Ground-space overlaps and the gap of an AKLT chain with biaxial anisotropy

On an infinite chain with the Cartesian spin-1 states |x⟩, |y⟩, |z⟩, Ω has amplitudes ⋯A(s₁)A(s₂)⋯, where
A(x) = [[0,2], [2,0]]
A(y) = [[0,5], [−5,0]]
A(z) = [[6,0], [0,−6]]
In H = Σhᵢ, each h projects 2 adjacent sites on the kernel of their density matrix in Ω. Bound the bulk gap Δ.

All bounds are rounded outwards (lower ones down, upper ones up). Percentages come from the printed bounds.

The entries of A(s₁)A(s₂) give the 2-site states that occur in Ω:
(1,1): 4|xx⟩ − 10|xy⟩ + 10|yx⟩ − 25|yy⟩ + 36|zz⟩
(1,2): −12|xz⟩ − 30|yz⟩ + 12|zx⟩ + 30|zy⟩
(2,1): 12|xz⟩ − 30|yz⟩ − 12|zx⟩ + 30|zy⟩
(2,2): 4|xx⟩ + 10|xy⟩ − 10|yx⟩ − 25|yy⟩ + 36|zz⟩
They span 4 of 9 dimensions. Products of length 2 span all 2×2 matrices and 3 sites have exactly 4 zero-energy states. So on any longer stretch those differ only by their end indices, and Ω is the infinite chain's only one.

Lower bounds. Let εₘ be the least nonzero level of m consecutive terms with open ends. Terms more than 1 apart commute, so their products are ≥ 0, and ‖h‖ ≤ 1. Squaring the block and adding its translates, as Knabe did, then gives Δ ≥ (mεₘ − 1)/(m − 1), which no length below makes positive. A semidefinite program also finds a γ for which H² − γH splits into positive m-term pieces and positive distant products, so Δ ≥ γ.
m | largest matrix | εₘ ≥ | unknowns in the program | γ | seconds
2 | 7 | 1/2 | 6 | none | 0.01
3 | 21 | 0.2974 | 78 | 0.00710 | 0.04
4 | 61 | 0.1972 | 780 | 0.00835 | 0.5
5 | 183 | 0.1410 | 7260 | 0.008534 | 59
6 | 547 | 0.1065 | – | not run | 0.7

The transfer map E(X) = ΣA(s)XA(s)ᵀ is [[36,29], [29,36]] on X₁₁,X₂₂ and [[−36,−21], [−21,−36]] on X₁₂,X₂₁. From (x + 57)(x + 15)(x − 7)(x − 65) = 0 its top eigenvalue is λ = 65, with left eigenvector L = diag(1, 1) and right R = diag(1, 1). The next in modulus is −57, so the correlation length is 7.61.

Inner products of n-site ground states are entries of Eⁿ, here block by block:
E²: [[2137,2088], [2088,2137]]; [[1737,1512], [1512,1737]]
They fix δ = ‖G_XY G_YZ − G_XYZ‖, where G projects on the zero-energy states of adjacent stretches X, Y, Z. Following Fannes, Nachtergaele and Werner, cover the chain by blocks XY of m terms, s = |X| = |Z| sites apart. Each is at least εₘ(1 − G), and those projectors add up to an operator with gap at least 1 − 2δ. Averaging over the s placements gives Δ ≥ (s/m)εₘ(1 − 2δ):
2+1+2 sites: δ ≤ 0.658, no bound
2+2+2 sites: δ ≤ 0.484, Δ ≥ (2/3)·0.2974·0.032 ≥ 0.00634
3+2+3 sites: δ ≤ 0.574, no bound
3+3+3 sites: δ ≤ 0.464, Δ ≥ (3/5)·0.1410·0.072 ≥ 0.00609
4+3+4 sites: δ ≤ 0.522, no bound
Nachtergaele's martingale method instead sorts an excitation by the leftmost site Z at which it leaves the ground space. If YZ has n sites and m terms, X is infinite and δ√n < 1, then Δ ≥ εₘ(1 − δ√n)²/m:
∞+2+1 sites: δ ≤ 0.501, δ√3 ≤ 0.868, Δ ≥ 1/2·0.132²/2 ≥ 0.00435
∞+3+1 sites: δ ≤ 0.402, δ√4 ≤ 0.804, Δ ≥ 0.2974·0.196²/3 ≥ 0.00380
∞+4+1 sites: δ ≤ 0.333, δ√5 ≤ 0.745, Δ ≥ 0.1972·0.255²/4 ≥ 0.00320
∞+5+1 sites: δ ≤ 0.28, δ√6 ≤ 0.686, Δ ≥ 0.1410·0.314²/5 ≥ 0.00278
∞+6+1 sites: δ ≤ 0.239, δ√7 ≤ 0.633, Δ ≥ 0.1065·0.367²/6 ≥ 0.00239

One site has density matrix [[4,0,0], [0,25,0], [0,0,36]]/65. A single mode Σₓe^(ikx)(Oₓ − ⟨O⟩)Ω is orthogonal to Ω, so Δ is at most its energy f/S, where f and S are the Fourier sums over all x of ⟨O₀†HOₓ⟩ and of the connected Cₓ = ⟨O₀†Oₓ⟩. Cₓ and S come from unrounded values. Leaving out each O that repeats a bound:
O | ⟨O⟩ | C₀, C₁, C₂ | f | k | S | Δ ≤
|x⟩⟨x| | 4/65 | 244/4225, 0, 0 | 0.06526 − 0.05024 cos k | 0 | 244/4225 | 0.261
|x⟩⟨y| | 0 | 5/13, −4/169, −28/10985 | 133525/327353 − (36675/327353) cos k | 0 | 125/377 | 58/65
|x⟩⟨z| | 0 | 36/65, −144/4225, 0.00787 | 0.587 + 0.0261 cos k | π | 0.642 | 0.874
|y⟩⟨y| | 5/13 | 40/169, 0, 0 | 0.437 − 0.0363 cos k | 0 | 40/169 | 1.70
|y⟩⟨z| | 0 | 36/65, −36/169, 0.187 | 0.629 − 0.0159 cos k | π | 261/65 | 0.161
|z⟩⟨x| | 0 | 4/65, −144/4225, 0.00787 | 0.0500 − 0.0424 cos k | π | 244/1625 | 0.616
|z⟩⟨y| | 0 | 5/13, −36/169, 0.187 | 0.3126 − 0.01673 cos k | π | 50/13 | 0.0857
|z⟩⟨z| | 36/65 | 0.247, 0, 0 | 0.450 − 0.0441 cos k | 0 | 0.247 | 1.65
Optimizing a plane wave of one tensor that replaces the A's on 1, 2, 3, 4, 5 sites (8, 24, 72, 216, 648 parameters, 2 s) gives Δ ≤ 0.008559, 0.008557, 0.008557, 0.008557, 0.008557 at k = π.

So 0.008534 ≤ Δ ≤ 0.008557, a width of 0.27% of the upper bound. Overlapping blocks reach 74% of the upper bound, and the martingale method 51%.